22 + 5 unequal charges on the sphere S² with the logarithmic repulsion −ln r

27 classical particles lie on the unit sphere in ℝ³: 22 of kind A with charge q = 1 and 5 of kind B with charge q = 4. A pair at chord distance r has the energy qq′ times −ln r. Enclose the lowest total energy E₀.

Bounds are rounded outwards (lower ones down, upper ones up). Unless stated otherwise, gaps come from the printed bounds.

With t = x·y = 1 − r²/2, two unit charges have f(t) = −½ ln(2 − 2t). The zonal polynomials of S² are P₁ = t, P₂ = (3t² − 1)/2, P₃ = (5t³ − 3t)/2, P₄ = (35t⁴ − 30t² + 3)/8, … By the addition theorem, Σ_ij z_i z_j P_k(t_ij) ≥ 0 for any weights z.

First take z = q. Then any h = Σ c_k P_k ≤ f with c₁, c₂, … ≥ 0 gives E₀ ≥ [1764c₀ − 102h(1)]/2, as Σq = 42 and Σq² = 102. That is the Delsarte–Yudin problem for M = 294/17 ≈ 17.294 equal particles. If their low multipoles vanished, a particle's partners would have Σ t^j = M⟨t^j⟩ − 1, with the uniform average ⟨t^j⟩, that is −1, 4.7647, −1, 2.4588, −1, 1.4706, … The best h of degree m touches f at the nodes t of their Gauss or Radau rule, with weights w, and proves 51 Σ w f. The table uses the unrounded t and w.
m | t (w) | f(t) | lower bound
1 | −0.061 (16.29) | −0.3764 | −312.8
2 | −1 (4.02), 0.246 (12.27) | −0.6931, −0.2053 | −270.7
3 | −0.613 (7.94), 0.462 (8.36) | −0.5855, −0.03642 | −252.6
4 | −1 (1.71), −0.363 (8), 0.551 (6.58) | −0.6931, −0.5015, 0.05344 | −247.39
5 | −0.813 (4.02), −0.149 (6.81), 0.599 (5.46) | −0.6439, −0.4158, 0.1108 | −245.52
6 | −1 (0.61), −0.726 (4.08), −0.099 (6.33), 0.607 (5.28) | −0.6931, −0.6195, −0.3940, 0.1199 | −245.33

A single h touches f at the same t for all pairs, whatever their charges. Instead give pairs of the kinds a and b their own h_ab = c_ab + Σ G_k[a, b] P_k ≤ f. If the matrices G_k are positive semidefinite, each multipole term T_k = ½ Σ_ij q_i q_j G_k[a_i, a_j] P_k(t_ij) is nonnegative, and E is a constant plus Σ_pairs qq′(f − h_ab) + Σ T_k. A certificate of degree 4, checked in interval arithmetic, is
h_AA = −0.22997 + 0.6695 P₁ + 0.2933 P₂ + 0.1458 P₃ + 0.0588 P₄
h_AB = −0.23581 + 0.6359 P₁ + 0.2498 P₂ + 0.0986 P₃ + 0.0273 P₄
h_BB = −0.24686 + 0.6041 P₁ + 0.2128 P₂ + 0.0677 P₃ + 0.0127 P₄
The G_k pass an exact positivity test, with determinants 7.6×10⁻⁵, 1.4×10⁻⁵, 0.00015, 1.5×10⁻⁶. The constant is qq′c_ab for each pair, less ½q² Σ_k G_k[a, a] for each particle:
E₀ ≥ 231 × (−0.22997) + 440 × (−0.23581) + 160 × (−0.24686) − 11 × 1.1674 − 40 × 0.8973 = −245.11047.

Semidefinite programs give the best certificates. The middle columns are the dual optimum's nearest shell with at least 0.05 partners, as t (partners), and are uncertified.
degree | A around A | A around B | B around B | lower bound | seconds
1 | 0.011 (21) | −0.067 (22) | −0.151 (4) | −312.2 | 0.05
2 | 0.346 (16.66) | 0.235 (15.53) | 0.11 (3.37) | −269.7 | 0.09
4 | 0.69 (9.08) | 0.513 (7.98) | 0.322 (2.45) | −245.09 | 0.1
6 | 0.794 (5.75) | 0.56 (7.07) | 0.309 (2.42) | −241.37 | 0.3
9 | 0.831 (4.01) | 0.622 (5.62) | 0.351 (1.84) | −240.1315 | 0.3
15 | 0.833 (3.78) | 0.624 (6) | 0.352 (1.53) | −240.1039 | 0.5
24 | 0.834 (3.65) | 0.623 (6.34) | 0.35 (1.32) | −240.1030 | 1.2

The best of 800 numerical descents (point group C1) has its nearest pairs in these ranges (up to four in a row).
pairs | t (partners) | energy of all such pairs
A around A | 0.86 to 0.8 (3.45), 0.71 to 0.69 (0.18), 0.59 to 0.36 (3.64), 0.24 to 0.19 (0.45) | −54.7238
A around B | 0.65 to 0.55 (6.6), 0.25 to −0.01 (6.2), −0.2 (0.2), −0.26 to −0.55 (5) | −119.2477
B around B | 0.35 to 0.34 (1.2), −0.16 to −0.18 (1.2), −0.59 to −0.65 (1.2), −0.94 (0.4) | −66.0733
So −240.1030 ≤ E₀ ≤ −240.0448. Relative to the correlation energy (the 79.54 saved over random positions), the gap is 6.6% with a single h of degree 6, and with matrices 91% at degree 1, 37% at 2, 6.3% at 4, 1.7% at 6, 0.11% at 9, 0.074% at 15 and 0.073% at 24.

From unrounded values, the last gap comes from f − h on AA pairs (27%), f − h on AB pairs (18%), T₉ (8%), T₁₀ (7%) and other terms, each no larger (40% in all). In the degree-24 certificate, the top eigenvectors of G₁, G₂, …, times the charges, weight a B 3.71, 3.16, 2.39, 1.5, 0.55, −0.33, −1.06, −1.52 times as much as an A, against the charge ratio 4.